Two coupled potential curves

(a) A particle on the line with two internal states has H = −d²/dx² + [[V₁, C], [C, V₂]] (ħ²/2m = 1), with V₁ = 4x² + x, V₂ = x² − 4x + 1 and C = 5. Enclose its lowest energy E₀.
(b) As in (a), with V₁ = 4x² + 2x.
(c) As in (a), with V₁ = 4x² + 4x.

Bounds are rounded outwards (lower ones down, upper ones up). Gaps and percentages come from the rounded numbers as printed.

(a) Each channel obeys −d²/dx² ≥ W′ − W² with a W of its own. So with Uᵢ = Vᵢ + Wᵢ′ − Wᵢ², H ≥ E if U₁ > E and (U₁ − E)(U₂ − E) ≥ C² everywhere.

The uncoupled oscillators' W₁ = 2x + 1/4 and W₂ = x − 2 give the constants 31/16 and −2, so E₀ ≥ −1/32 − √((63/32)² + 25) > −5.405.

Take W₁ = W₂ = x/2 − 1/4, and E = −13/3. Then
  U₁ − E = 15x²/4 + 5x/4 + 229/48 = (15/4)(x + 1/6)² + 14/3
  U₂ − E = 3x²/4 − 15x/4 + 277/48
  (U₁ − E)(U₂ − E) − C² = 45x⁴/16 − 105x³/8 + 657x²/32 − 1025x/96 + 5833/2304 = (45/16)(x² − 7x/3 + 3/4)² + (x − 5/12)² + 149/192
so E₀ ≥ −13/3 > −4.334.

Take W₁ = 3x/2 − 2/3 and W₂ = 2x/3 − 5/6, and E = −4. Then
  U₁ − E = 7x²/4 + 3x + 91/18 = (7/4)(x + 6/7)² + 475/126
  U₂ − E = 5x²/9 − 26x/9 + 179/36
  (U₁ − E)(U₂ − E) − C² = 35x⁴/36 − 61x³/18 + 3685x²/1296 + 101x/324 + 89/648 = (35/36)(x² − 61x/35 − 1/10)² + (3839/45360)(x − 56/349)² + 18913/150768
so E₀ ≥ −4.

Upper bound. Put exp(−a(x − bᵢ)²/2) in channel i, with overlap exp(−a(b₁ − b₂)²/4). For a = 1, b₁ = 1/2 and b₂ = 5/4, the channels' energies are 1/2 + 2 + 3/2 = 4 and 1/2 + 1/2 − 39/16 = −23/16, and their coupling is 5e^(−9/64). So E₀ ≤ 41/32 − √((87/32)² + 25e^(−9/32)) < −3.843.

So −4.000 ≤ E₀ ≤ −3.843, a gap of 18% of the height above the lower adiabatic curve's minimum (0.864). Numerically (uncertified) E₀ ≈ −3.8910. On the same scale the lower bounds −5.405, −4.334 and −4.000 miss it by 175%, 51% and 13%, and the upper by 5.6%.

(b) The uncoupled oscillators' W₁ = 2x + 1/2 and W₂ = x − 2 give the constants 7/4 and −2, so E₀ ≥ −1/8 − √((15/8)² + 25) = −1/8 − 5√73/8 > −5.466.

Take W₁ = W₂ = x/2 − 1/4, and E = −17/4. Then
  U₁ − E = 15x²/4 + 9x/4 + 75/16 = (15/4)(x + 3/10)² + 87/20
  U₂ − E = 3x²/4 − 15x/4 + 91/16
  (U₁ − E)(U₂ − E) − C² = 45x⁴/16 − 99x³/8 + 525x²/32 − 153x/32 + 425/256 = (x − 1/6)²[(45/16)(x − 61/30)² + 1811/2080] + (7/416)(x − 53/6)²
so E₀ ≥ −17/4 = −4.25.

Take W₁ = 3x/2 − 1/4 and W₂ = 3x/4 − 1, and E = −63/16. Then
  U₁ − E = 7x²/4 + 11x/4 + 43/8 = (7/4)(x + 11/14)² + 481/112
  U₂ − E = 7x²/16 − 5x/2 + 75/16
  (U₁ − E)(U₂ − E) − C² = 49x⁴/64 − 203x³/64 + 471x²/128 − 35x/64 + 25/128 = (49/64)x²(x − 29/14)² + (49/128)(x − 5/7)² + 3x²/256
so E₀ ≥ −63/16 > −3.938.

For a = 1, b₁ = 1/3 and b₂ = 1, the channels' energies are 1/2 + 2 + 10/9 = 65/18 and 1/2 + 1/2 − 2 = −1, and their coupling is 5e^(−1/9). So E₀ ≤ 47/36 − √((83/36)² + 25e^(−2/9)) < −3.727.

So −3.938 ≤ E₀ ≤ −3.727, a gap of 26% of the height above the lower adiabatic curve's minimum (0.825). Numerically (uncertified) E₀ ≈ −3.7808. On the same scale the lower bounds −5.466, −4.250 and −3.938 miss it by 204%, 57% and 19%, and the upper by 6.5%.

(c) The uncoupled oscillators' W₁ = 2x + 1 and W₂ = x − 2 give the constants 1 and −2, so E₀ ≥ −1/2 − √((3/2)² + 25) = −1/2 − √109/2 > −5.721.

Take W₁ = W₂ = x/2 − 1/4, and E = −13/3. Then
  U₁ − E = 15x²/4 + 17x/4 + 229/48 = (15/4)(x + 17/30)² + 107/30
  U₂ − E = 3x²/4 − 15x/4 + 277/48
  (U₁ − E)(U₂ − E) − C² = 45x⁴/16 − 87x³/8 + 297x²/32 + 637x/96 + 5833/2304 = (45/16)(x² − 29x/15 − 7/12)² + (41/20)(x + 35/492)² + 6157/3936
so E₀ ≥ −13/3 > −4.334.

Take W₁ = 5x/4 and W₂ = x/2 − 1/2, and E = −31/8. Then
  U₁ − E = 39x²/16 + 4x + 41/8 = (39/16)(x + 32/39)² + 1087/312
  U₂ − E = 3x²/4 − 7x/2 + 41/8
  (U₁ − E)(U₂ − E) − C² = 117x⁴/64 − 177x³/32 + 299x²/128 + 41x/16 + 81/64 = (117/64)(x² − 59x/39 − 7/12)² + (237/832)(x − 1105/948)² + 31129/121344
so E₀ ≥ −31/8 = −3.875.

For a = 1, b₁ = 1/4 and b₂ = 1, the channels' energies are 1/2 + 2 + 5/4 = 15/4 and 1/2 + 1/2 − 2 = −1, and their coupling is 5e^(−9/64). So E₀ ≤ 11/8 − √((19/8)² + 25e^(−9/32)) < −3.575.

So −3.875 ≤ E₀ ≤ −3.575, a gap of 33% of the height above the lower adiabatic curve's minimum (0.906). Numerically (uncertified) E₀ ≈ −3.6500. On the same scale the lower bounds −5.721, −4.334 and −3.875 miss it by 229%, 75% and 25%, and the upper by 8.3%.